Three Coulomb attractions of strengths 1, 2 and 2 between masses 1, 4 and 6

In the 3D continuum (ħ = 1), three particles with masses 1, 4 and 6 have
H = p₁²/2 + p₂²/8 + p₃²/12 − 1/r₁₂ − 2/r₁₃ − 2/r₂₃.
E is the bottom of the spectrum at zero total momentum.

Final and intermediate bounds are rounded outwards (lower ones down, upper ones up), with their coefficients rounded in the safe direction. Gaps come from the printed bounds.

1. Pairs. If the momentum k is conjugate to a separation r, then ak² − g/r is a hydrogen atom, so at least −g²/(4a). A sum of such terms is at least the sum of their minima. If each particle splits its kinetic energy equally among its pairs, they get a = 5/16, 7/24, 5/48, and E ≥ −(1/(5/16) + 4/(7/24) + 4/(5/48))/4 = −484/35 ≥ −13.829.

2. Pairs at zero total momentum. Each of these momenta is conjugate to its pair's separation, and is squared using p₁ + p₂ + p₃ = 0:
k₁₂ = 5p₁/6 − p₂/6, k₁₂² = 5p₁²/6 + p₂²/6 − 5p₃²/36
k₁₃ = 0.9p₁ − p₃/10, k₁₃² = 0.9p₁² − 0.09p₂² + p₃²/10
k₂₃ = 5p₂/8 − 3p₃/8, k₂₃² = −15p₁²/64 + 5p₂²/8 + 3p₃²/8
The kinetic energy is at least 0.223k₁₂² + 0.4k₁₃² + 0.198k₂₃², term by term:
p₁²: (5/6)·0.223 + 0.9·0.4 − (15/64)·0.198 ≤ 1/2
p₂²: (1/6)·0.223 − 0.09·0.4 + (5/8)·0.198 ≤ 1/8
p₃²: −(5/36)·0.223 + 0.1·0.4 + (3/8)·0.198 ≤ 1/12
So E ≥ −(1/0.223 + 4/0.4 + 4/0.198)/4 ≥ −8.672.

3. Local energy. The positive ψ = exp(−0.8r₁₂ − 12r₁₃/7 − 4.8r₂₃) cancels every 1/r, and by Barta's inequality E is at least the least value of
Hψ/ψ = −0.4 − 12/7 − 4.8 − (48/35)·cos θ₁ − 0.96·cos θ₂ − (48/35)·cos θ₃,
where θᵢ is the triangle's angle at i. With unit vectors eᵢ along the opposite sides, taken round the triangle, Σ wᵢ cos θᵢ = w₁w₂w₃(Σ 1/wᵢ² − |Σ eᵢ/wᵢ|²)/2. Dropping the square leaves ((48/35)·(48/35)/0.96 + (48/35)·0.96/(48/35) + (48/35)·0.96/(48/35))/2 = 2376/1225. So E ≥ −8.854.

4. A trial state. Any state's mean energy bounds E from above. Put r₁₂ = x + y, r₁₃ = x + z, r₂₃ = y + z, with volume r₁₂r₁₃r₂₃ dx dy dz. For the weight exp(−αx − βy − γz), let Π = αβγ. In units of 1/Π³, the overlap (the integral of 1) is 2(α + β + γ)(αβ + αγ + βγ) − 4Π, and the integral of 1/r₁₂ is 2α²β² + (α + β + γ)Π. By parts, ψ = e^(−F) has ⟨p²⟩ = ⟨∇²F⟩/2. Take ψ = exp(−r₁₂/2 − r₁₃ − 3r₂₃).
ψ² has (α, β, γ) = (3, 7, 8), Π = 168 and overlap 2·18·101 − 4·168 = 2964. 1/r₁₂ gives 2·21² + 3024 = 3906, 1/r₁₃ gives 2·24² + 3024 = 4176 and 1/r₂₃ gives 2·56² + 3024 = 9296.
Then p₁² gives (1/2)·3906 + 4176 = 6129, p₂² gives (1/2)·3906 + 3·9296 = 29841 and p₃² gives 4176 + 3·9296 = 32064. The kinetic energy is (1/2)·6129 + (1/8)·29841 + (1/12)·32064 = 75733/8 and the net attraction is 3906 + 2·4176 + 2·9296 = 30850.
Multiplying the exponents by λ gives ⟨H⟩ ≤ 3.1939λ² − 10.408λ. At λ ≈ 1.629, E ≤ −10.408²/(4·3.1939) ≤ −8.479.

Result: −8.672 ≤ E ≤ −8.479. Relative to the trial state's total binding, 8.479, the gaps are 63.1% (equal shares), 2.3% (tuned shares) and 4.4% (local energy). A large basis gives −8.488 (uncertified), 0.184 above the lower bound and 0.009 below the upper.

Since ⟨k²⟩ ≥ ⟨1/r⟩², step 2 also shows that the true ground state has Σ a(⟨1/r⟩ − g/(2a))² ≤ 8.672 − 8.479 = 0.193. Hence
⟨1/r₁₂⟩ lies within √(0.193/0.223) of 1/(2·0.223), so between 1.31 and 3.18; the trial state has 2.15.
⟨1/r₁₃⟩ lies within √(0.193/0.4) of 2/(2·0.4), so between 1.80 and 3.20; the trial state has 2.30.
⟨1/r₂₃⟩ lies within √(0.193/0.198) of 2/(2·0.198), so between 4.06 and 6.04; the trial state has 5.11.

Second case. Three particles with masses 1, 4 and 6 have
H = p₁²/2 + p₂²/8 + p₃²/12 − 1/r₁₂ − 2/r₁₃ − 3/r₂₃.

1. Pairs. If each particle splits its kinetic energy equally among its pairs, they get a = 5/16, 7/24, 5/48, and E ≥ −(1/(5/16) + 4/(7/24) + 9/(5/48))/4 = −904/35 ≥ −25.83.

2. Pairs at zero total momentum.
k₁₂ = 0.9p₁ − p₂/10, k₁₂² = 0.9p₁² + p₂²/10 − 0.09p₃²
k₁₃ = 0.95p₁ − p₃/20, k₁₃² = 0.95p₁² − 0.0475p₂² + p₃²/20
k₂₃ = 0.6p₂ − 0.4p₃, k₂₃² = −0.24p₁² + 0.6p₂² + 0.4p₃²
The kinetic energy is at least 0.201k₁₂² + 0.387k₁₃² + 0.205k₂₃², term by term:
p₁²: 0.9·0.201 + 0.95·0.387 − 0.24·0.205 ≤ 1/2
p₂²: 0.1·0.201 − 0.0475·0.387 + 0.6·0.205 ≤ 1/8
p₃²: −0.09·0.201 + 0.05·0.387 + 0.4·0.205 ≤ 1/12
So E ≥ −(1/0.201 + 4/0.387 + 9/0.205)/4 ≥ −14.81.

3. Local energy. The positive ψ = exp(−0.8r₁₂ − 12r₁₃/7 − 7.2r₂₃) cancels every 1/r, and by Barta's inequality E is at least the least value of
Hψ/ψ = −0.4 − 12/7 − 10.8 − (48/35)·cos θ₁ − 1.44·cos θ₂ − (72/35)·cos θ₃,
where θᵢ is the triangle's angle at i. Dropping the square leaves ((72/35)·1.44/(48/35) + (72/35)·(48/35)/1.44 + 1.44·(48/35)/(72/35))/2 = 3111/1225. So E ≥ −15.46.

4. A trial state. Take ψ = exp(−r₁₂/2 − r₁₃ − 4r₂₃).
ψ² has (α, β, γ) = (3, 9, 10), Π = 270 and overlap 2·22·147 − 4·270 = 5388. 1/r₁₂ gives 2·27² + 5940 = 7398, 1/r₁₃ gives 2·30² + 5940 = 7740 and 1/r₂₃ gives 2·90² + 5940 = 22140.
Then p₁² gives (1/2)·7398 + 7740 = 11439, p₂² gives (1/2)·7398 + 4·22140 = 92259 and p₃² gives 7740 + 4·22140 = 96300. The kinetic energy is (1/2)·11439 + (1/8)·92259 + (1/12)·96300 = 202215/8 and the net attraction is 7398 + 2·7740 + 3·22140 = 89298.
Multiplying the exponents by λ gives ⟨H⟩ ≤ 4.6914λ² − 16.573λ. At λ ≈ 1.766, E ≤ −16.573²/(4·4.6914) ≤ −14.63.

Result: −14.81 ≤ E ≤ −14.63. Relative to the trial state's total binding, 14.63, the gaps are 76.6% (equal shares), 1.2% (tuned shares) and 5.7% (local energy). A large basis gives −14.64 (uncertified).

Since ⟨k²⟩ ≥ ⟨1/r⟩², step 2 also shows that the true ground state has Σ a(⟨1/r⟩ − g/(2a))² ≤ 14.81 − 14.63 = 0.18. Hence
⟨1/r₁₂⟩ lies within √(0.18/0.201) of 1/(2·0.201), so between 1.54 and 3.44; the trial state has 2.42.
⟨1/r₁₃⟩ lies within √(0.18/0.387) of 2/(2·0.387), so between 1.90 and 3.27; the trial state has 2.54.
⟨1/r₂₃⟩ lies within √(0.18/0.205) of 3/(2·0.205), so between 6.38 and 8.26; the trial state has 7.26.

Third case. Three particles with masses 1, 4 and 6 have
H = p₁²/2 + p₂²/8 + p₃²/12 − 1/r₁₂ − 2/r₁₃ − 4/r₂₃.

1. Pairs. If each particle splits its kinetic energy equally among its pairs, they get a = 5/16, 7/24, 5/48, and E ≥ −(1/(5/16) + 4/(7/24) + 16/(5/48))/4 = −1492/35 ≥ −42.63.

2. Pairs at zero total momentum.
k₁₂ = 0.95p₁ − p₂/20, k₁₂² = 0.95p₁² + p₂²/20 − 0.0475p₃²
k₁₃ = 0.97p₁ − 0.03p₃, k₁₃² = 0.97p₁² − 0.0291p₂² + 0.03p₃²
k₂₃ = 0.6p₂ − 0.4p₃, k₂₃² = −0.24p₁² + 0.6p₂² + 0.4p₃²
The kinetic energy is at least 0.215k₁₂² + 0.356k₁₃² + 0.207k₂₃², term by term:
p₁²: 0.95·0.215 + 0.97·0.356 − 0.24·0.207 ≤ 1/2
p₂²: 0.05·0.215 − 0.0291·0.356 + 0.6·0.207 ≤ 1/8
p₃²: −0.0475·0.215 + 0.03·0.356 + 0.4·0.207 ≤ 1/12
So E ≥ −(1/0.215 + 4/0.356 + 16/0.207)/4 ≥ −23.30.

3. Local energy. The positive ψ = exp(−0.8r₁₂ − 12r₁₃/7 − 9.6r₂₃) cancels every 1/r, and by Barta's inequality E is at least the least value of
Hψ/ψ = −0.4 − 12/7 − 19.2 − (48/35)·cos θ₁ − 1.92·cos θ₂ − (96/35)·cos θ₃,
where θᵢ is the triangle's angle at i. Dropping the square leaves ((96/35)·1.92/(48/35) + (96/35)·(48/35)/1.92 + 1.92·(48/35)/(96/35))/2 = 828/245. So E ≥ −24.70.

4. A trial state. Take ψ = exp(−r₁₂/2 − r₁₃ − 11r₂₃/2).
ψ² has (α, β, γ) = (3, 12, 13), Π = 468 and overlap 2·28·231 − 4·468 = 11064. 1/r₁₂ gives 2·36² + 13104 = 15696, 1/r₁₃ gives 2·39² + 13104 = 16146 and 1/r₂₃ gives 2·156² + 13104 = 61776.
Then p₁² gives (1/2)·15696 + 16146 = 23994, p₂² gives (1/2)·15696 + (11/2)·61776 = 347616 and p₃² gives 16146 + (11/2)·61776 = 355914. The kinetic energy is (1/2)·23994 + (1/8)·347616 + (1/12)·355914 = 170217/2 and the net attraction is 15696 + 2·16146 + 4·61776 = 295092.
Multiplying the exponents by λ gives ⟨H⟩ ≤ 7.6924λ² − 26.671λ. At λ ≈ 1.734, E ≤ −26.671²/(4·7.6924) ≤ −23.11.

Result: −23.30 ≤ E ≤ −23.11. Relative to the trial state's total binding, 23.11, the gaps are 84.5% (equal shares), 0.82% (tuned shares) and 6.9% (local energy). A large basis gives −23.13 (uncertified).

Since ⟨k²⟩ ≥ ⟨1/r⟩², step 2 also shows that the true ground state has Σ a(⟨1/r⟩ − g/(2a))² ≤ 23.30 − 23.11 = 0.19. Hence
⟨1/r₁₂⟩ lies within √(0.19/0.215) of 1/(2·0.215), so between 1.38 and 3.27; the trial state has 2.46.
⟨1/r₁₃⟩ lies within √(0.19/0.356) of 2/(2·0.356), so between 2.07 and 3.54; the trial state has 2.53.
⟨1/r₂₃⟩ lies within √(0.19/0.207) of 4/(2·0.207), so between 8.70 and 10.62; the trial state has 9.68.